Closed-form bounds for a benzenoid C₃₁H₁₇ radical of eight rings in the Hubbard model

The molecule is C₃₁H₁₇, with the SMILES [CH]1C=C2C(=C3C=CC4=CC=CC5=CC6=C(C2=CC=C6)C3=C45)C2=C1C=CC1=CC=CC=C21. Its 31 carbons, numbered in that order, have one π orbital each, and the 38 bonds are 1–2–…–19, 20–21, 22–23–…–31, 1–23, 3–16, 4–22, 5–20, 8–21, 12–21, 14–19, 15–20, 22–31 and 26–31. The Hamiltonian is H = −t Σ hᵢⱼ + U Σ nᵢ↑nᵢ↓, where hᵢⱼ = Σσ (c†ᵢσ cⱼσ + h.c.) hops along a bond. Here t = 1 and U = 6, so energies are in units of t.

We bracket E₀, the lowest energy of this finite lattice model with 31 π electrons, from the bond graph and its spectrum. Working figures are rounded, while bounds come from interval arithmetic.

Bounds are rounded outwards (lower ones down, upper ones up), and working figures to the nearest. Gaps and percentages come from the printed bounds.

The graph is bipartite, with the 16 atoms 1, 3, 5, 7, 9, 11, 13, 15, 17, 19, 21, 22, 24, 26, 28 and 30 on one sublattice and 15 on the other, so by Lieb's theorem the ground state has spin 1/2. Its adjacency matrix A has one zero eigenvalue, and the others are ±x, where y = x² solves y¹⁵ − 38y¹⁴ + 644y¹³ − … − 5440 = 0. So x = 2.6589, 2.4228, 2.1718, 2.0189, 1.8030, 1.5881, 1.5068, 1.3753, 1.2699, 1.1474, 1 (twice), 0.7910, 0.6807 and 0.5609. Dropping the repulsion gives E₀ ≥ −2Σx ≥ −43.992.

At half filling the repulsion equals 3Σ(nᵢ − 1)². Give each atom all of its repulsion and half of each hop. Its d neighbours act as one orbital with hopping √d/2, so that star's lowest energy is 1.5 − √(2.25 + d). With 17 of degree 2 and 14 of degree 3, E₀ ≥ −17×0.5616 − 14×0.7913 = −20.6254.

Langer and Mattis's bound splits H − 46.5 by spin, into two copies of Tσ + 1.5Σsᵢ(nᵢσ − ½), where Tσ is one spin's hopping and sᵢ = 2nᵢ,−σ − 1 = ±1 is conserved. With s the diagonal matrix of those signs, each is at least −½tr√(A² + 2.25 − 1.5(As + sA)). Changing sign on one sublattice reverses only the last term, so by concavity it can be dropped:
E₀ ≥ 46.5 − tr√(A² + 2.25) ≈ 46.5 − 2(3.0528 + 2.8496 + 2.6395 + 2.5151 + 2.3454 + 2.1845 + 2.1261 + 2.0351 + 1.9654 + 1.8885 + 2×1.8028 + 1.6958 + 1.6472 + 1.6014) − 1.5 = −19.3040, and the certified bound is E₀ ≥ −19.304.

Counting closed walks avoids the eigenvalues. From tr A² = 76, Jensen's inequality gives E₀ ≥ 46.5 − 31√(76/31 + 2.25) ≥ −20.718. The graph has 38 bonds, 59 two-bond paths, 94 three-bond paths, 14 three-armed stars and eight 6-cycles, so tr A⁴ = 2×38 + 4×59 = 312 and tr A⁶ = 2×38 + 12×59 + 6×94 + 12×14 + 12×8 = 1612. The Gauss rule with these moments of y = x² has nodes at the roots of 974y² − 6565y + 6292, 1.157 and 5.583, with weights 21.933 and 9.067. It can only overestimate √(y + 2.25), whose fourth derivative is negative, so E₀ ≥ −19.361, which recovers 96% of the 1.414 that Jensen lost.

For upper bounds, let the two spins fill the negative levels of −A with opposite staggered potentials ±Δ. At Δ = 2.6, with ω = √(x² + Δ²), each eigenvalue ±x contributes −x²/ω to the hopping energy and Δ/ω to the total staggered moment.

x | eigenvalues | ω | x²/ω | Δ/ω
2.6589 | 2 | 3.7188 | 1.9011 | 0.6992
2.4228 | 2 | 3.5539 | 1.6517 | 0.7316
2.1718 | 2 | 3.3877 | 1.3923 | 0.7675
2.0189 | 2 | 3.2918 | 1.2382 | 0.7898
1.8030 | 2 | 3.1640 | 1.0274 | 0.8217
1.5881 | 2 | 3.0466 | 0.8278 | 0.8534
1.5068 | 2 | 3.0051 | 0.7555 | 0.8652
1.3753 | 2 | 2.9413 | 0.6431 | 0.8840
1.2699 | 2 | 2.8936 | 0.5573 | 0.8985
1.1474 | 2 | 2.8419 | 0.4633 | 0.9149
1.0000 | 4 | 2.7857 | 0.3590 | 0.9333
0.7910 | 2 | 2.7177 | 0.2302 | 0.9567
0.6807 | 2 | 2.6876 | 0.1724 | 0.9674
0.5609 | 2 | 2.6598 | 0.1183 | 0.9775
0.0000 | 1 | 2.6000 | 0.0000 | 1.0000

The hopping energy is −23.3932, and the moment per atom is m = 0.87058. Each atom's double occupancy is (1 − mᵢ²)/4, and uneven moments only lower the total, so this spin-density wave's repulsion is at most 46.5(1 − m²) ≈ 11.2572, and E₀ ≤ −12.136. A self-consistent unrestricted determinant reaches −12.159, with |n↑ − n↓| = 0.89 (1, 2, 6, 7, 9, 10, 11, 13, 17, 18, 19, 24, 25, 27, 28, 29, 30), 0.85 (4, 15, 21, 22) and 0.84 (3, 5, 8, 12, 14, 16, 20, 23, 26, 31) on the atoms in brackets.

A product of singlets puts the six-electron ground state on the hexagons {1, 2, 3, 4, 22, 23}, {5, 6, 7, 8, 20, 21}, {14, 15, 16, 17, 18, 19} and {26, 27, 28, 29, 30, 31} (at most −2.6485 each) and the two-electron one on 10–11, 12–13 and 24–25 (3 − √13 = −0.6056 each), and leaves one electron on atom 9. The other 11 bonds average to zero, so E₀ ≤ −12.410.

With the product of singlets, −19.304 ≤ E₀ ≤ −12.410, a gap of 56% of that state's binding energy from separate atoms. The ground state is also a trial state at any other U′, with energy E₀ + (U′ − 6)D, where D = Σ⟨nᵢ↑nᵢ↓⟩. Langer and Mattis's bound is −31.919 at U′ = 2 and −7.673 at U′ = 19, so (−7.673 + 12.410)/13 ≤ D ≤ (−12.410 + 31.919)/4. The mean double occupancy D/31 therefore lies between 0.011 and 0.158.